Closed-walk bounds for the Γ-matrix Kitaev model on a four-coordinated trigonal net, K = (1, 1)

Spins 3/2, each with five anticommuting Hermitian matrices Γ that square to 1, sit on an infinite four-coordinated trigonal net. Its 3D cell has six sites (A1 to A6), and A3(−1,1,−1) is A3 shifted by (−1,1,−1) cells. Each cell's twelve bonds form two symmetry classes:
class 1, K₁ = 1: A1–A3, A1–A3(−1,1,−1), A2–A5, A2–A5(−1,1,1), A4–A6, A4–A6(−1,−1,1) (making chains)
class 2, K₂ = 1: A1–A2, A1–A2(0,0,−1), A3–A4, A3–A4(1,0,0), A5–A6, A5–A6(0,−1,0) (making chains)
A site uses a different Γ for each of its bonds in H = Σ K ΓᵢΓⱼ. Bound the ground-state energy per site, e, without assuming a flux sector.

Bounds are rounded outwards (lower ones down, upper ones up). Gaps come from the printed bounds.

Kitaev's mapping turns H into free Majorana fermions with conserved bond signs uᵢⱼ = −uⱼᵢ = ±1. For the best signs, e = −⟨|ε|⟩/2, averaged over the eigenvalues ε of Mᵢⱼ = iKuᵢⱼ. Row sums show |ε| ≤ 4. The moments μₙ = ⟨εⁿ⟩ count closed walks, and odd loops cancel against their reverses. Let w₁, w₂, w₃, w₄ be the mean product of iu around these loops, from −1 (π flux) to 1:
w₁: A1–A2–A5–A6–A4–A3, two hexagons a cell
w₂: A1–A2–A1(0,0,1)–A2(0,0,1)–A5(0,0,1)–A2(1,−1,0)–A1(1,−1,1)–A3, six octagons a cell
w₃: A1–A2–A1(0,0,1)–A2(0,0,1)–A5(0,0,1)–A6(0,−1,1)–A4(1,0,0)–A3, six octagons a cell
w₄: A1–A3–A4(1,0,0)–A3(1,0,0)–A1(1,0,0)–A3(0,1,−1)–A4(0,1,−1)–A3(−1,1,−1), six octagons a cell
With ΣK² = 4 at A1,
  μ₂ = 4
  μ₄ = 28
  μ₆ = 232 + 4w₁
  μ₈ = 2092 + 96w₁ + 16w₂ + 16w₃ + 16w₄
  μ₁₀ = 19864 + 1620w₁ + 480w₂ + 480w₃ + 480w₄ + 140v
where −1 ≤ v ≤ 1 averages the 42 further loops a cell that 10 steps can trace.

Cauchy–Schwarz gives e ≥ −√μ₂/2 ≥ −1.0000. An even polynomial that touches t = |ε| from above at 1 and 3 uses more:
  171 + 235t² − 23t⁴ + t⁶ − 384t = (t − 1)²(t − 3)²(19 + 8t + t²) ≥ 0.
Averaging gives 384⟨|ε|⟩ ≤ 699 + 4w₁, which is at most 703, at w₁ = 1. So e ≥ −703/768 > −0.9154.

For a trial sector, take u = 1 along each bond as listed, but −1 on A1–A2, A5–A6, A5–A6(0,−1,0), A3(0,0,1)–A4(1,0,1) and A5(0,0,1)–A6(0,0,1), repeated by (1,0,0), (1,0,−2) and (0,1,0). Then w₁ = 1/2, w₂ = 0, w₃ = −1/2 and w₄ = −1, and this sector has μ₄ = 28 and μ₆ = 234. Hölder's inequality gives e ≤ −√(μ₂³/μ₄)/2 ≤ −0.7559, and polynomials under |ε| of degree 8, 12 and 32 give −0.8368, −0.8590 and −0.8779. An uncertified band sum is −0.8814.

Any even polynomial above |ε| on [0, 4] bounds e from below once every loop is given its worst flux. A linear program picks one of each degree, and Sturm's theorem checks it. An entry keeps the bound of an earlier polynomial, of the same or a lower degree, where that is higher. The last two columns describe the uncertified optimum, and like the gap they use the loop relations.
degree | loop types | e ≥ | with loop relations | relative gap to −0.8779 | touches at t | w₁, w₂, w₃, w₄
2 | 0 | −1.0000 | −1.0000 | 14% | 2.0 | –
4 | 0 | −0.9533 | −0.9533 | 8.6% | 1.7, 4.0 | –
6 | 1 | −0.9110 | −0.9110 | 3.8% | 1.2, 3.0 | 1
8 | 4 | −0.9069 | −0.9049 | 3.1% | 1.1, 2.8, 4.0 | 1, 0, 0, −1
10 | 8 | −0.9011 | −0.8938 | 1.8% | 0.9, 2.2, 3.2 | 1, −0.33, −0.33, −0.33
12 | 48 | −0.9011 | −0.8926 | 1.7% | 0.8, 2.1, 3.2, 4.0 | 1, −0.33, −0.33, −0.33
14 | 233 | −0.9011 | −0.8914 | 1.5% | 0.8, 2.1, 3.0, 3.3 | 0.33, −0.33, −0.33, −0.33
Two loops of type 2 merge into one of type 4, whose sign is their product. That relation requires −2w₂ − w₄ ≤ 1. Without the relations, the optimum at degree 8 has w₂ = −1 and w₄ = −1, which makes the left side 3.

The best lower bound is the table's entry for degree 14 with loop relations, from a separate polynomial that isn't printed. So −0.8914 ≤ e ≤ −0.8779. The 0.0135 between the bounds is too wide for this energy argument to fix the sign of w₁, w₂ or w₃. Only w₁, w₂ and w₃ were tested in this way.